Is there a gap in a chain of 3 species with biased exchange?

Each site of an infinite chain has the states |0⟩, |1⟩, |2⟩, and H = Σhᵢ, where hᵢ acts on 2 consecutive sites as P₁ + P₂, with orthogonal projectors on
P₁: |12⟩ − 2|21⟩
P₂: the span of |11⟩, |22⟩
Bound Δ, the infimum of the positive spectrum over all finite defects and domain walls between zero-energy states.

All bounds are rounded outwards (lower ones down, upper ones up). The percentage width comes from the printed bounds.

The moves conserve the counts N(1) and N(2). Up to period 3, the repeating patterns on which no term acts are 0, 01, 02, 001 and 002.

Upper bounds. H maps a finite defect in such patterns only to other shapes and positions of it, and any positive level among these is at least Δ. A search of thousands of defects for low levels gave these examples:
- …000 111012 000… and …000 111021 000… form a closed class, which stays in place. On it 5H = [[11,−2], [−2,14]]. Here the lowest level is 2.
- …000 11 000… cannot move. On it H = 1.
- …000 112 000…, …000 121 000… and …000 211 000… form a closed class, which stays in place. On it 5H = [[6,−2,0], [−2,5,−2], [0,−2,9]]. Here the lowest level is 3/5.

On 3 sites, h₁+h₂ splits the strings on which it acts into connected classes:
011 (and 3 more with this spectrum): 1
012 021 (and 1 more with this spectrum): [[1,−2], [−2,4]]/5, eigenvalues 0, 1
111 (and 1 more with this spectrum): 2
112 121 211 (and 1 more with this spectrum): [[6,−2,0], [−2,5,−2], [0,−2,9]]/5, eigenvalues 3/5, 7/5, 2

A short certificate, checked exactly, is M = {h₁,h₂} + (2/5)h₁ + (2/5)h₂ ≥ 0, with h² = h. The anticommutators have total weight 1 at distance 1, as in H², and farther terms commute and have products ≥ 0. So the translates of M add up to at most H² − (1/5)H, and Δ ≥ 1/5. On each class of connected states on which a term acts, M is
011 (and 3 more with this spectrum): 2/5
012 021 (and 1 more with this spectrum): [[2,−4], [−4,8]]/25, eigenvalues 0, 2/5
111 (and 1 more with this spectrum): 14/5
112 121 211 (and 1 more with this spectrum): [[22,−16,4], [−16,18,−22], [4,−22,58]]/25, eigenvalues 0, 28/25, 14/5

Lower bounds. Let εₘ be the least nonzero level of m consecutive terms with open ends. Terms more than 1 apart commute, so their products are ≥ 0, and ‖h‖ ≤ 1. Squaring the block and adding its translates, as Knabe did, then gives Δ ≥ (mεₘ − 1)/(m − 1). Gosset and Mozgunov's weights j(m + 1 − j) on the terms give (ε₇ − 1/12) at m = 7. More flexibly, a semidefinite program makes Σᵢⱼhᵢhⱼ/(m − |i − j|) − γΣhᵢ/m + Y⊗1 − 1⊗Y ≥ 0 on the block, where Y acts on the excited states of m − 1 terms, within each class of strings that they connect. Over all translates Y cancels and only distant products are missing, so H² ≥ γH and Δ ≥ γ.
m | largest matrix | εₘ ≥ | in the class of | Knabe | Gosset–Mozgunov | unknowns in Y | γ | seconds
2 | 3 | 3/5 | 112 | 1/5 | 1/5 | 3 | 0.338 | 0.04
3 | 6 | 3/5 | 0112 | 2/5 | 5/12 | 20 | 0.599999 | 0.1
4 | 10 | 3/5 | 00112 | 7/15 | 10/21 | – | not run | 0.03
5 | 20 | 3/5 | 000112 | 1/2 | 1/2 | – | not run | 0.07
6 | 35 | 0.599999 | 0000112 | 0.519 | 0.511 | – | not run | 0.2
7 | 70 | 0.599999 | 00000112 | 0.533 | 0.516 | – | not run | 0.5

What mattered at m = 3. Each version of that inequality is limited by a worst block state (uncertified), whose products at distance 0, 1, … add up to about the best γ, in units of its energy. With Y = 0 it has 25, 50, 25% of its energy on successive terms (averaged over degenerate states), whereas Y forces equal shares.
version | % of its energy in the leading parts of h | products by distance | γ
Y = 0 | P₂: 60, P₁: 40 | 1.000, −0.600, ≈0 | 0.399
no products beyond distance 1 | P₁: 50, P₂: 50 | 1.000, −0.660 | 0.339
full | P₂: 60, P₁: 40 | 1.000, −0.400, ≈0 | 0.599999

So 0.599999 ≤ Δ ≤ 3/5, a width of under 0.001% of the upper bound.